29 free fermions in a polyomino of 14 squares

· · A B ·
· C D E ·
F G H I J
K L M N ·

A to N are unit squares. Spinless fermions fill the lowest 29 levels λₙ of the continuum −∇² in their union, which has hard walls. Bound each level and the total energy. Which level is sin πx sin πy?

Bounds are rounded outwards (lower ones down, upper ones up). Gaps and percentages come from the printed bounds.

With area 14, the Li–Yau bound on the sum is 2π×29²/14 ≥ 377.4. Cutting the region into rectangles, and freeing each side that isn't entirely wall, lowers every level. A rectangle's levels are π² times the sum of (half-waves/length)² along x and y:

piece | size | hard on | levels/π²
ABDE | 2×2 | right, top | (1/4)² + (1/4)² = 1/8; (1/4)² + (3/4)² = 5/8; (3/4)² + (1/4)² = 5/8; (3/4)² + (3/4)² = 9/8; (1/4)² + (5/4)² = 13/8; (5/4)² + (1/4)² = 13/8; (3/4)² + (5/4)² = 17/8; (5/4)² + (3/4)² = 17/8; too high: (1/4)² + (7/4)² = 25/8
C | 1×1 | left, top | (1/2)² + (1/2)² = 1/2; (1/2)² + (3/2)² = 5/2; (3/2)² + (1/2)² = 5/2; too high: (3/2)² + (3/2)² = 9/2
FGHIKLMN | 4×2 | left, bottom | (1/8)² + (1/4)² = 5/64; (3/8)² + (1/4)² = 13/64; (5/8)² + (1/4)² = 29/64; (1/8)² + (3/4)² = 37/64; (3/8)² + (3/4)² = 45/64; (7/8)² + (1/4)² = 53/64; (5/8)² + (3/4)² = 61/64; (7/8)² + (3/4)² = 85/64; (9/8)² + (1/4)² = 85/64; (1/8)² + (5/4)² = 101/64; (3/8)² + (5/4)² = 109/64; (9/8)² + (3/4)² = 117/64; (5/8)² + (5/4)² = 125/64; (11/8)² + (1/4)² = 125/64; (7/8)² + (5/4)² = 149/64; (11/8)² + (3/4)² = 157/64; (13/8)² + (1/4)² = 173/64; too high: (9/8)² + (5/4)² = 181/64
J | 1×1 | right, bottom, top | (1/2)² + 1 = 5/4; too high: (3/2)² + 1 = 13/4

Hard partitions raise every level:

piece | size | levels/π²
ABDEHIMN | 2×4 | (1/2)² + (1/4)² = 5/16; (1/2)² + (1/2)² = 1/2; (1/2)² + (3/4)² = 13/16; 1 + (1/4)² = 17/16; (1/2)² + 1 = 5/4; 1 + (1/2)² = 5/4; 1 + (3/4)² = 25/16; (1/2)² + (5/4)² = 29/16; 1 + 1 = 2; (3/2)² + (1/4)² = 37/16; (1/2)² + (3/2)² = 5/2; (3/2)² + (1/2)² = 5/2; 1 + (5/4)² = 41/16; (3/2)² + (3/4)² = 45/16; 1 + (3/2)² = 13/4; (3/2)² + 1 = 13/4; (1/2)² + (7/4)² = 53/16; (3/2)² + (5/4)² = 61/16; 1 + (7/4)² = 65/16; 2² + (1/4)² = 65/16; too high: (1/2)² + 2² = 17/4
C, J | 1×1 | 1 + 1 = 2; too high: 1 + 2² = 5
FGKL | 2×2 | (1/2)² + (1/2)² = 1/2; (1/2)² + 1 = 5/4; 1 + (1/2)² = 5/4; 1 + 1 = 2; (1/2)² + (3/2)² = 5/2; (3/2)² + (1/2)² = 5/2; 1 + (3/2)² = 13/4; (3/2)² + 1 = 13/4; too high: (1/2)² + 2² = 17/4

Crouzeix–Raviart levels μₙ on triangles of diameter at most h give 1/λₙ ≤ 1/μₙ + (0.1893h)² (Liu). This proves λ₃₃ ≥ 37.5, which lets the Lehmann–Goerisch method turn 32 piecewise polynomial Ritz functions into lower bounds. Level by level, there are four lower bounds and two upper ones:

n | ≥ cut | ≥ enclosing 5×4 box | ≥ Liu | ≥ Lehmann | ≤ Ritz | ≤ partitioned
1 | 0.77 | 1.01 | 1.71 | 1.71767 | 1.71769 | 3.09
2 | 1.23 | 2.19 | 3.53 | 3.54753 | 3.54755 | 4.94
3 | 2.00 | 2.86 | 4.45 | 4.48032 | 4.48034 | 4.94
4 | 4.47 | 4.04 | 5.98 | 6.00056 | 6.00057 | 8.02
5 | 4.93 | 4.16 | 6.99 | 7.03131 | 7.03133 | 10.49
6 | 5.70 | 5.94 | 8.71 | 8.75547 | 8.75549 | 12.34
7 | 6.16 | 6.02 | 9.63 | 9.70513 | 9.70515 | 12.34
8 | 6.16 | 6.93 | 10.62 | 10.70309 | 10.70311 | 12.34
9 | 6.93 | 7.13 | 11.61 | 11.68622 | 11.68624 | 12.34
10 | 8.17 | 8.78 | 12.90 | 12.97486 | 12.97487 | 15.43
11 | 9.40 | 9.10 | 13.49 | 13.58373 | 13.58376 | 17.89
12 | 11.10 | 10.26 | 14.56 | 14.66697 | 14.66700 | 19.74
13 | 12.33 | 10.48 | 16.04 | 16.14094 | 16.14096 | 19.74
14 | 13.10 | 11.44 | 17.06 | 17.21053 | 17.21055 | 19.74
15 | 13.10 | 11.86 | 17.58 | 17.72291 | 17.72293 | 19.74
16 | 15.57 | 12.33 | 19.45 | 19.66747 | 19.66755 | 22.83
17 | 16.03 | 13.42 | 19.60 | 19.73920 | 19.73921 | 24.68
18 | 16.03 | 14.82 | 20.68 | 20.85901 | 20.85903 | 24.68
19 | 16.80 | 15.42 | 23.24 | 23.49927 | 23.49937 | 24.68
20 | 18.04 | 15.81 | 23.51 | 23.79872 | 23.79886 | 24.68
21 | 19.27 | 16.18 | 23.72 | 23.97235 | 23.97249 | 25.30
22 | 19.27 | 16.67 | 24.06 | 24.33272 | 24.33281 | 27.76
23 | 20.97 | 17.00 | 26.71 | 26.99241 | 26.99273 | 32.08
24 | 20.97 | 18.97 | 27.23 | 27.55552 | 27.55589 | 32.08
25 | 22.97 | 19.73 | 27.61 | 27.96545 | 27.96579 | 32.08
26 | 24.21 | 19.76 | 29.00 | 29.37929 | 29.37979 | 32.08
27 | 24.67 | 19.96 | 30.66 | 31.09298 | 31.09373 | 32.70
28 | 24.67 | 21.73 | 31.62 | 32.06714 | 32.06828 | 37.63
29 | 26.67 | 21.81 | 32.11 | 32.54412 | 32.54577 | 40.10

Below, bracketing sums the cut and partitioned columns, and the finer Liu row and the last row sum theirs. The other rows are separate runs. Rows with a polynomial degree use Lehmann–Goerisch and Ritz, on meshes that are plain or graded towards the re-entrant corners. Liu's totals are compared with the last upper bound.

method | size | total ≥ | total ≤ | gap/upper | time
bracketing | 4 and 4 pieces | 391 | 607 | 36% | –
Liu, h = 0.35 | 636 edges | 450.4 | – | 13% | 0.1 s
Liu, h = 0.088 | 10608 edges | 514.0 | – | 1.0% | 3.2 s
degree 2 | 189 functions | no bound, as Ritz value 32 is 37.75 | 544.8 | – | 20 ms
degree 3 | 451 functions | 513.5 | 521.1 | 1.5% | 90 ms
degree 3, graded | 859 functions | 515.9 | 520.4 | 0.86% | 0.1 s
degree 5, graded | 3631 functions | 519.3928 | 519.3989 | 0.0012% | 0.6 s

The function sin πx sin πy vanishes on every grid line, so 2π² = 19.739… is an exact level. Only the enclosure of λ₁₇ contains it, so it is that level, and simple. It has 14 nodal domains, where Courant's theorem allows 17.